Bosons with frustrated hopping on the hexagonal close-packed lattice at filling 1

Each site of the infinite hexagonal close-packed lattice holds any number of bosons, n = b†b. A site has 6 in-plane bonds and 6 interlayer bonds.
H = Σ_in-plane K_ij + 2 Σ_interlayer K_ij + Σ u_i, with K_ij = b_i†b_j + h.c. and u = 100n(n − 1).
Bound e, the lowest energy per site at mean density ⟨n⟩ = 1.

Bounds and percentage ranges are rounded outwards (lower ends down, upper ends up). Gaps and other percentages come from the printed numbers.

Anderson's bound writes H as a sum of overlapping cluster Hamiltonians h, each at least its lowest level. A chemical potential handles the density: replacing u by v = u − 12n shifts e by −12. Each h conserves N = Σ n, so small N can be diagonalized (levels at or near the minimum are rounded down, to certified floors). For the tail of large N, h is bounded by a sum of one-site floors, since ±K_ij ≤ n_i + n_j.
An in-plane bond has h = K₁₂ + (1/18)(v₁ + v₂). On |0, 2⟩, |1, 1⟩, |2, 0⟩ it is [88/9, √2, 0; √2, −4/3, √2; 0, √2, 88/9]. For N = 0…2 the lowest levels are 0, −1.667, −1.6824. For whole n the floor is (50/9)n² − (65/9)n ≥ 9n − 32/3 on each end, so h ≥ 9N − 64/3, which is at least 5.6666 from N = 3 on.
An interlayer bond has 2 times the h of an in-plane bond.
So e ≥ 12 + 3 × (−1.6824) + 3 × (−3.3648) ≥ −3.142.

Trial states bound e from above. The best Gutzwiller product of one-site states that was found has n = 1. On-site energy 0 and hopping 0 give e ≤ 0.000. Products of clusters of 2 sites, holding 1/6 of the interlayer bonds, give −0.039. Those of 3 sites, holding 1/9 of the in-plane bonds and 2/9 of the interlayer bonds, give −0.058. Those of 4 sites, holding 1/12 of the in-plane bonds and 1/3 of the interlayer bonds, give −0.083.

In the table, a cluster's bonds first have equal weights within a class, each with its share of its ends. Then each u, n and bond gets its own weight. The chemical potential is optimized for every entry. Sectors up to the listed N are certified one by one. A 4-clique is four mutually bonded sites. Gaps from the reweighted bounds to −0.083 are relative to T = 0.165, the size of the hopping energy in the cluster product.
clusters | sites | N ≤ | states in the largest sector | e ≥ (equal) | e ≥ (reweighted) | gap | seconds
bonds | 2, 2 | 24 | 25 | −3.142 | −3.142 | 1854% | 0.3
pairs of adjacent bonds of one class | 3, 3 | 6 | 28 | −2.156 | −1.825 | 1056% | 0.6
triangles | 3, 3, 3 | 6 | 28 | −1.732 | −1.407 | 802% | 0.5
4-cliques | 4 | 8 | 165 | −0.988 | −0.910 | 501% | 0.5

Once averaged over the lattice's symmetries, a state has the same ⟨n⟩, ⟨u⟩ and ⟨K⟩ throughout each class, and reweighting exploits that. The optimum of the equally weighted 4-cliques has these uncertified averages:
part | averages | its best share of the class's u or K
α: 1 site of degree 3 | ⟨n⟩ = 1.00, ⟨u⟩ = 0.93 | 0.54
β: 3 sites of degree 3 | ⟨n⟩ = 1.00, ⟨u⟩ = 0.78 | 0.46
3 interlayer bonds α–β | ⟨K⟩ = −0.25 | 1.00
3 in-plane bonds β–β | ⟨K⟩ = −0.12 | 1.00
After reweighting, ⟨u⟩ = 0.76 on sites, ⟨K⟩ = −0.19 on interlayer bonds and ⟨K⟩ = −0.19 on in-plane bonds. Leaving the weights of n or of u unoptimized gives −0.935 or −0.974. With all weights free, also making equivalent sites agree on every P(n) up to n = 4 adds nothing visible. At the reweighted optimum (−0.910) the 4-site cluster has N = 4, and P(n) ≈ 0.004, 0.992, 0.004, <0.001, … on a site of degree 3, against 0.001, 0.999, <0.001, … in the cluster product. Thus −0.910 ≤ e ≤ −0.083, and the Gutzwiller bound is too high by 50% to 552% of T.

With the hopping scaled by s, using reweighted 4-cliques (the Gutzwiller bound stays at 0):
s | e ≥
1/4 | −0.065
1/2 | −0.248
3/4 | −0.534
5/4 | −1.365
3/2 | −1.891
2 | −3.123
As e is concave in s, the true hopping energy at s = 1 is at least (−3.123 + 0.083)/1 = −3.04 and at most (−0.083 + 0.065)/0.75 = −0.024.